Shooting with a truncated series for a quadratic-plus-quartic potential on the line

(a) A particle on the line has H = −d²/dx² + V with V = 2x⁴ + x²/4 (ħ²/2m = 1). E₀ is its lowest energy. Enclose E₀ with a few terms of a Taylor series.
(b) As in (a), with V = 2x⁴ + x².
(c) As in (a), with V = 2x⁴ + 2x².

Bounds are rounded outwards (lower ones down, upper ones up). Gaps and percentages come from the rounded numbers as printed.

(a) The ground state has no node, so work among even states. By symmetry all formulas are written for x > 0.

Solve (H − E)Pφ = 0 by a series P = Σcₙxⁿ with c₀ = 1, and cut it off, leaving (H − E)Pφ = Rφ. If P > 0 and R ≥ 0, Barta's inequality gives E₀ ≥ E. If R ≤ 0 up to a first zero of P, then Pφ cut off there is a trial state, and E₀ ≤ E.

With E = 4/3 and φ = e^(−x²/2), n(n − 1)cₙ = (2n − 13/3)cₙ₋₂ − (3/4)cₙ₋₄ + 2cₙ₋₆. So c₂ = (−1/3)/2 = −1/6, c₄ = (−11/18 − 3/4)/12 = −49/432 and c₆ = (−1127/1296 + 1/8 + 2)/30 = 1627/38880. Stopping there,
  P = 1627x⁶/38880 − 49x⁴/432 − x²/6 + 1 = (x² − 3)²(1627x²/38880 + 1/9) + 43x⁴/1620 + 533x²/4320 > 0
  R = 1627x¹⁰/19440 − 13387x⁸/51840 + 11195x⁶/46656 = (1627/19440)x⁶(x² − 5/3)² + 9677x⁸/466560 + 1045x⁶/139968 ≥ 0
so E₀ ≥ 4/3 > 1.333.

With E = 3/2 and φ = e^(−x²), n(n − 1)cₙ = (4n − 15/2)cₙ₋₂ − (15/4)cₙ₋₄ + 2cₙ₋₆. So c₂ = (1/2)/2 = 1/4 and c₄ = (17/8 − 15/4)/12 = −13/96. Stopping there,
  P(3) = 1 + 9/4 − 351/32 < 0
  −R = 13x⁸/48 − 129x⁶/128 + 75x⁴/64 = (13/48)x⁴(x² − 387/208)² + 12477x⁴/53248 ≥ 0 up to x = 3
so E₀ ≤ 3/2 = 1.5.

So 1.333 ≤ E₀ ≤ 1.500, a gap of 12% of the zero-point energy. Numerically (uncertified) E₀ ≈ 1.4068. On the same scale the lower bound misses it by 5.2%, and the upper by 6.6%.

(b) With E = 3/2 and φ = e^(−x²/2), n(n − 1)cₙ = (2n − 9/2)cₙ₋₂ + 2cₙ₋₆. So c₂ = (−1/2)/2 = −1/4, c₄ = (−7/8)/12 = −7/96 and c₆ = (−35/64 + 2)/30 = 31/640. Stopping there,
  P = 31x⁶/640 − 7x⁴/96 − x²/4 + 1 = (x² − 5/2)²(31x²/640 + 4/25) + 89x⁴/9600 + 633x²/2560 > 0
  R = 31x¹⁰/320 − 7x⁸/48 + 73x⁶/1280 = (31/320)x⁶(x² − 70/93)² + 767x⁶/357120 ≥ 0
so E₀ ≥ 3/2 = 1.5.

With E = 5/3 and φ = e^(−x²), n(n − 1)cₙ = (4n − 23/3)cₙ₋₂ − 3cₙ₋₄ + 2cₙ₋₆. So c₂ = (1/3)/2 = 1/6 and c₄ = (25/18 − 3)/12 = −29/216. Stopping there,
  P(2) = 1 + 2/3 − 58/27 < 0
  −R = 29x⁸/108 − 53x⁶/72 + 449x⁴/648 = (29/108)x⁴(x² − 159/116)² + 28325x⁴/150336 ≥ 0 up to x = 2
so E₀ ≤ 5/3 < 1.667.

So 1.500 ≤ E₀ ≤ 1.667, a gap of 10% of the zero-point energy. Numerically (uncertified) E₀ ≈ 1.6075. On the same scale the lower bound misses it by 6.7%, and the upper by 3.7%.

(c) With E = 7/4 and φ = e^(−x²), n(n − 1)cₙ = (4n − 31/4)cₙ₋₂ − 2cₙ₋₄ + 2cₙ₋₆. So c₂ = (1/4)/2 = 1/8, c₄ = (33/32 − 2)/12 = −31/384 and c₆ = (−2015/1536 − 1/4 + 2)/30 = 673/46080. Stopping there,
  P = 673x⁶/46080 − 31x⁴/384 + x²/8 + 1 = (673/46080)x²(x² − 1860/673)² + 579x²/43072 + 1 > 0
  R = 673x¹⁰/23040 − 4393x⁸/23040 + 141121x⁶/184320 = (673/23040)x⁶(x² − 5)² + 779x⁸/7680 + 6521x⁶/184320 ≥ 0
so E₀ ≥ 7/4 = 1.75.

With E = 19/10 and φ = e^(−x²), n(n − 1)cₙ = (4n − 79/10)cₙ₋₂ − 2cₙ₋₄ + 2cₙ₋₆. So c₂ = (1/10)/2 = 1/20 and c₄ = (81/200 − 2)/12 = −319/2400. Stopping there,
  P(2) = 1 + 1/5 − 319/150 < 0
  −R = 319x⁸/1200 − 439x⁶/1200 + 5759x⁴/24000 = (319/1200)x⁴(x² − 439/638)² + 72793x⁴/638000 ≥ 0 up to x = 2
so E₀ ≤ 19/10 = 1.9.

So 1.750 ≤ E₀ ≤ 1.900, a gap of 8.1% of the zero-point energy. Numerically (uncertified) E₀ ≈ 1.8525. On the same scale the lower bound misses it by 5.5%, and the upper by 2.6%.